Casimir bounds for Cr₁₀ as a ring of 10 with second-neighbour bonds

All 10 sites are Cr³⁺ (s = 3/2). H = Σ J Sᵢ·Sⱼ over 20 bonds (model values, cm⁻¹):
J = 16 on 1–3, 1–9, 2–4, 2–10, 3–5, 4–6, 5–7, 6–8, 7–9, 8–10
J = 6 on 1–2, 1–10, 2–3, 3–4, 4–5, 5–6, 6–7, 7–8, 8–9, 9–10
Bound E₀, the lowest of its 1,048,576 energies, by splitting H into solvable pieces.

Bounds are rounded outwards (lower ones down, upper ones up). Gaps, the slack and its shares come from the printed numbers.

If H is a sum of pieces, E₀ is at least the sum of their lowest eigenvalues. S(A) sums the spins on the sites A, so S(A)² = Σ s(s+1) + 2Σ Sᵢ·Sⱼ. Two such spins of sizes a and b, coupled to c (written a ⊗ b → c), have S(A)·S(B) = [c(c+1) − a(a+1) − b(b+1)]/2. Images are under the 20 symmetries generated by (2 10)(3 9)(4 8)(5 7) and (1 2 3 4 5 6 7 8 9 10).

Minimizing each bond, E₀ ≥ −10×6×(3/2)×(3/2 + 1) − 10×16×(3/2)×(3/2 + 1) = −825. That would need S₁·S(2,3,9,10) = −4×3.75 = −15, below its minimum −10.5.

A star is a site with some of its neighbours. A linear program shares the couplings among stars:
  3 S₁·S(2,3,9) ≥ −3×(3/2)×(9/2 + 1) = −24.75 [20 images]
  2 S₁·S(3,9) ≥ −2×(3/2)×(3 + 1) = −12 [10 images]
Pairs in several pieces get their full J: 2×3 = 6 on 1–2; 4×3 + 2×2 = 16 on 1–3 (and pairs equivalent by symmetry). So E₀ ≥ −20×24.75 − 10×12 = −615. No weights do better: ⟨Sᵢ·Sⱼ⟩ = −2.25 on 1–2, 1–10, 2–3, 3–4, 4–5, 5–6, 6–7, 7–8, 8–9, 9–10; −3 on 1–3, 1–9, 2–4, 2–10, 3–5, 4–6, 5–7, 6–8, 7–9, 8–10 obeys all such inequalities at this energy. But it makes S(1,2,3)² = 11.25 + 2×(−2×2.25 − 3) = −3.75, below its minimum 0.75.

Adding triangles:
  6.5 S₁·S(3,9) ≥ −6.5×(3/2)×(3 + 1) = −39 [10 images]
  1.5 S(1,2,3)² ≥ 1.5×(1/2)×(3/2) = 1.125 [10 images]
Pairs in several pieces get their full J: 2×3 = 6 on 1–2; 2×6.5 + 3 = 16 on 1–3 (and pairs equivalent by symmetry). Subtract the squares' s(s+1) terms, 45×3.75 = 168.75. So E₀ ≥ −10×39 + 10×1.125 − 168.75 = −547.5. Bicliques such as S(1,2)·S(3,10) gain nothing.

S(A)², S(B)² and S(A)·S(B) commute, so mixed pieces are solvable too, bonded or not:
  0.4 S(1,3,5,7,9)·S(2,4,6,8,10) + 3.1 S(1,3,5,7,9)² + 3.1 S(2,4,6,8,10)² is least at 1/2 ⊗ 1/2 → 0: 0.4×(−0.75) + 3.1×0.75 + 3.1×0.75 = 4.35
  −2.3 S₁·S(4…8) + 0.7 S(4…8)² is least at 3/2 ⊗ 3/2 → 3: −2.3×2.25 + 0.7×3.75 = −2.55 [10 images]
  2.1 S₁·S(3,6,9) + 0.35 S(3,6,9)² is least at 3/2 ⊗ 9/2 → 3: 2.1×(−8.25) + 0.35×24.75 = −8.6625 [10 images]
  −1.85 S₁·S(5,7) + 0.7 S(5,7)² is least at 3/2 ⊗ 1 → 5/2: −1.85×1.5 + 0.7×2 = −1.375 [10 images]
Pairs in several pieces get their full J: 4×1.4 + 0.4 = 6 on 1–2; 6.2 + 2×2.1 + 4×1.4 = 16 on 1–3; 2×1.4 + 2×0.7 + 0.4 − 2×2.3 = 0 on 1–4; 6.2 + 1.4 + 0.7 − 2×1.85 − 2×2.3 = 0 on 1–5; 2×2.1 + 0.4 − 2×2.3 = 0 on 1–6 (and pairs equivalent by symmetry). Subtract the squares' s(s+1) terms, 90.5×3.75 = 339.375. So E₀ ≥ 4.35 − 10×2.55 − 10×8.6625 − 10×1.375 − 339.375 = −460.9.

Any state's mean energy bounds E₀ from above. A collinear state with 2, 3, 6, 9 down frustrates 1–10, 2–3, 4–5, 5–7, 7–8, 8–10 and gives −8×36 − 6×13.5 + 4×13.5 + 2×36 = −243. In a coupled state Sᵢ acts as gᵢS(A) (projection theorem), with g = 1 at first. Joining A to B adds the energy K times the product S(A)·S(B), where K = Σ J gᵢgⱼ over the bonds between them:
  Align S(2,8) to 3: g = 1/2.
  Align S(3,7) to 3: g = 1/2.
  S₄ with S₆, 3/2 ⊗ 3/2 → 1: product (2 − 3.75 − 3.75)/2 = −2.75, K = 16, energy −44; g scales by 1/2 and 1/2.
  S₁ with S₉, 3/2 ⊗ 3/2 → 1: product (2 − 3.75 − 3.75)/2 = −2.75, K = 16, energy −44; g scales by 1/2 and 1/2.
  S(1,9) with S₅, 1 ⊗ 3/2 → 5/2: product (8.75 − 2 − 3.75)/2 = 1.5, K = 0, energy 0; g scales by (2 + 1.5)/8.75 = 2/5 and 3/5.
  S(1,5,9) with S(3,7), 5/2 ⊗ 3 → 1/2: product (0.75 − 8.75 − 12)/2 = −10, K = 2×16×(1/5)×(1/2) + 2×16×(1/2)×(3/5) = 12.8, energy −128; g scales by (8.75 − 10)/0.75 = −5/3 and 8/3.
  S(1,3,5,7,9) with S₁₀, 1/2 ⊗ 3/2 → 2: product (6 − 0.75 − 3.75)/2 = 0.75, K = 2×6×(−1/3) = −4, energy −3; g scales by (0.75 + 0.75)/6 = 1/4 and 3/4.
  S(1,3,5,7,9,10) with S(4,6), 2 ⊗ 1 → 3: product (12 − 6 − 2)/2 = 2, K = 2×6×(1/3)×(1/2) + 2×6×(−1/4)×(1/2) = 0.5, energy 1; g scales by (6 + 2)/12 = 2/3 and 1/3.
  S(1,3…7,9,10) with S(2,8), 3 ⊗ 3 → 0: product (0 − 12 − 12)/2 = −12, K = 2×6×(−1/18)×(1/2) + 2×6×(2/9)×(1/2) + 2×16×(1/6)×(1/2) + 2×16×(1/2)×(1/2) = 35/3, energy −140.
So E₀ ≤ −2×44 − 128 − 3 + 1 − 140 = −358, with S = 0.

method | certified E₀ | relative gap to −429.01
20 bonds | ≥ −825.00 | 92%
+ 110 stars | ≥ −615.00 | 43%
+ 10 triangles | ≥ −547.50 | 28%
+ 10 bicliques | ≥ −547.50 | 28%
31 pieces as above | ≥ −460.90 | 7.4%
best mixed pieces found (0.1 s) | ≥ −460.66 | 7.4%
SDP, ⟨O†O⟩ ≥ 0 for O linear in the spins (5 moments, <0.1 s) | ≥ −554.94 | 29%
SDP, O quadratic (76 moments, 0.1 s) | ≥ −439.62 | 2.5%
collinear | ≤ −243.00 | 43%
coupled | ≤ −358.00 | 17%
matrix-product state (80 multiplets kept, S = 0, 2 s) | ≤ −429.01 | 0

Uncertified ⟨Sᵢ·Sⱼ⟩, averaged over images, in the matrix-product state (coupled state in brackets): −0.65 (−0.23) on 1–2, −2.44 (−2.15) on 1–3. The last split's slack, −429.01 + 460.9 = 31.89, divides among its pieces by how far their means in that state (from unrounded correlations) exceed their minima:
piece | mean | minimum | share with images
−2.3 S₁·S(4…8) + 0.7 S(4…8)² | −1.36 | −2.55 | 37%
2.1 S₁·S(3,6,9) + 0.35 S(3,6,9)² | −7.6 | −8.6625 | 33%
−1.85 S₁·S(5,7) + 0.7 S(5,7)² | −0.68 | −1.375 | 22%
0.4 S(1,3,5,7,9)·S(2,4,6,8,10) + 3.1 S(1,3,5,7,9)² + 3.1 S(2,4,6,8,10)² | 6.8 | 4.35 | 8%